Intermediate Hamiltonians for the attractive Hellmann potential

In the continuum in three dimensions, H = −½∇² + V(r) in atomic units, with V(r) = −(1 + 0.5e^(−2r))/r. Bound the lowest level E with ℓ = 0 and with ℓ = 1, by splitting off a solvable Coulomb Hamiltonian H₀ and projecting the rest on N functions. Errors, in brackets, are relative to the binding energy.

Bounds are rounded outwards (lower ones down, upper ones up), and the Sturmians' κ and Z in the safe direction. Errors come from the printed numbers.

Write H = H₀ + W with W > 0. By Cauchy–Schwarz, W ≥ Σ|i⟩(B⁻¹)ᵢⱼ⟨j| for any N functions, where Bᵢⱼ = ⟨i|1/W|j⟩. Bazley takes H₀'s lowest eigenstates, so the levels are bounded below by those of an N×N matrix, but capped at the first level of H₀ that is left out. Ritz's upper bound uses ⟨i|W|j⟩ in place of B⁻¹. Integrals and eigenvalues are enclosed in interval arithmetic, and errors are measured from the middle of a validated node count's interval. The tables give that matrix's lowest eigenvalue, the cap, and the resulting bounds.

For ℓ = 0, −0.664386954 < E < −0.664386953, and the next level is between −0.14062 and −0.14061. The base potential −1.5/r leaves W = 0.5(1 − e^(−2r))/r. H₀'s levels begin −9/8, −9/32 and −1/8, and its first two reduced radial functions are r e^(−3r/2) and (1 − 3r/4)r e^(−3r/4). In the first, ⟨1/W⟩ ≈ 2.37784, whose inverse 0.420550 replaces ⟨W⟩ = 0.48. For N = 2, with normalized functions, B ≈ [[2.37784, −0.656950], [−0.656950, 8.03937]] and B⁻¹ ≈ [[0.430264, 0.0351597], [0.0351597, 0.127261]].
N | matrix's lowest | cap | lower | Ritz | lower, next level
1 | −0.7045 | −9/32 | −0.705 (6.1%) | −0.645 (2.9%) | −0.282 (101%)
2 | −0.69701 | −1/8 | −0.698 (5.1%) | −0.6546 (1.5%) | −0.152 (8.1%)
3 | −0.6952 | −9/128 | −0.696 (4.8%) | −0.6561 (1.2%) | −0.1498 (6.5%)
4 | −0.6945 | −0.045 | −0.695 (4.6%) | −0.6566 (1.2%) | −0.1492 (6.1%)
6 | −0.6939 | −9/392 | −0.694 (4.5%) | −0.6570 (1.1%) | −0.1487 (5.7%)

Bound Coulomb states are not complete, but the Sturmians Sₙ, which are r e^(−κr) times Laguerre polynomials orthonormal in the weight 1/r, are. With a base −Z/r, they make H₀ + ½κ² diagonal, with entries κ(n + 1) − Z for n = 0, 1, …. Projecting W on Sₙ/r then proves E ≥ −½κ² if that diagonal plus B⁻¹ is positive, and no omitted entry is negative. Any Z ≥ 1.5 keeps W positive, and Z is taken about as large as the omitted entries allow. The Ritz column uses its own κ, at which −½κ² is its result. For N = 1, κ = 1.1559 and Z = 2.31 give the entries −1.1541 and 0.0018, and B⁻¹ ≈ 1.154154 lifts the first to 0.000054. For N = 2, κ = 1.15315 and Z = 3.4 give the entries −2.24685, −1.0937 and 0.05945. Then B ≈ [[0.444320314, 0.0188708876], [0.0188708876, 0.437203266]], and the sum [[0.00791197, −0.0973217], [−0.0973217, 1.19777]] has determinant 5.2×10⁻⁶.
N | κ | Z | lower | Sturmian Ritz | time
1 | 1.1559 | 2.31 | −0.6681 (0.56%) | −0.652 (1.9%) | 40 ms
2 | 1.15315 | 3.4 | −0.66488 (0.074%) | −0.6618 (0.39%) | 0.1 s
3 | 1.152784 | 4.6 | −0.664456 (0.010%) | −0.66378 (0.091%) | 0.2 s
4 | 1.152738 | 5.7 | −0.664403 (0.0024%) | −0.66423 (0.024%) | 0.2 s
6 | 1.15272518 | 8 | −0.66438768 (0.00011%) | −0.6643770 (0.0015%) | 0.5 s
From below, one Sturmian beats the best result with six bound states.

For ℓ = 1, −0.12666140 < E < −0.12666139, and the next level is between −0.05610 and −0.05609. With the base −1.5/r, H₀'s levels begin −9/32, −1/8 and −9/128, and its first two reduced radial functions are r²e^(−3r/4) and (1 − r/4)r²e^(−r/2). In the first, ⟨1/W⟩ ≈ 6.71131, whose inverse 0.149002 replaces ⟨W⟩ = 435/2401 ≈ 0.181175. For N = 2, with normalized functions, B ≈ [[6.71131, −2.33686], [−2.33686, 16.6784]] and B⁻¹ ≈ [[0.156644, 0.0219479], [0.0219479, 0.0630330]].
N | matrix's lowest | cap | lower | Ritz | lower, next level
1 | −0.13225 | −1/8 | −0.1323 (4.5%) | −0.100 (21%) | −0.1250 (123%)
2 | −0.13153 | −9/128 | −0.1316 (3.9%) | −0.1229 (3.0%) | −0.0704 (26%)
3 | −0.13106 | −0.045 | −0.1311 (3.5%) | −0.1239 (2.2%) | −0.0581 (3.6%)
4 | −0.13084 | −1/32 | −0.1309 (3.3%) | −0.1243 (1.9%) | −0.0580 (3.4%)
6 | −0.13065 | −9/512 | −0.1307 (3.2%) | −0.1245 (1.7%) | −0.0580 (3.4%)

The deeper base −4/r, tuned for N = 6, has the levels −2, −8/9 and −0.5. In its lowest state, ⟨1/W⟩ ≈ 0.422953, whose inverse 2.36433 replaces ⟨W⟩ = 235/81 ≈ 2.90123. For N = 2, with normalized functions, B ≈ [[0.4229525, −0.1455385], [−0.1455385, 1.043092]] and B⁻¹ ≈ [[2.48357, 0.346523], [0.346523, 1.00704]].
N | matrix's lowest | cap | lower | Ritz | lower, next level
1 | 0.3643 | −8/9 | −0.889 (602%) | 0.91 (818%) | −0.889 (1480%)
2 | −0.0909 | −0.5 | −0.500 (295%) | −0.070 (45%) | −0.500 (791%)
3 | −0.12551 | −0.32 | −0.320 (153%) | −0.1237 (2.3%) | −0.320 (470%)
4 | −0.126905 | −2/9 | −0.223 (76%) | −0.12639 (0.21%) | −0.223 (298%)
6 | −0.126911 | −1/8 | −0.12692 (0.20%) | −0.12640 (0.21%) | −0.1250 (123%)
The cap sets the lower bound on E at N = 1, 2, 3 and 4.

With Sturmians, the entries are κ(n + 2) − Z. For N = 1, κ = 0.50368 and Z = 1.51 give the entries −0.50264 and 0.00104, and B⁻¹ ≈ 0.502656 lifts the first to 0.000016. For N = 2, κ = 0.503396 and Z = 2.01 give the entries −1.003208, −0.499812 and 0.003584. Then B ≈ [[0.99672033, 0.0089397183], [0.0089397183, 1.0029127]], and the sum [[0.000162680, −0.00894380], [−0.00894380, 0.497363]] has determinant 9.2×10⁻⁷.
N | κ | Z | lower | Sturmian Ritz | time
1 | 0.50368 | 1.51 | −0.12685 (0.15%) | −0.126569 (0.073%) | 70 ms
2 | 0.503396 | 2.01 | −0.126704 (0.034%) | −0.126605 (0.045%) | 0.1 s
3 | 0.503343 | 2.5 | −0.126678 (0.013%) | −0.126630 (0.025%) | 0.2 s
4 | 0.503325 | 3 | −0.1266681 (0.0053%) | −0.126643 (0.015%) | 0.3 s
6 | 0.5033144 | 4 | −0.1266627 (0.0010%) | −0.1266554 (0.0047%) | 0.6 s
From below, one Sturmian beats the best result with six bound states.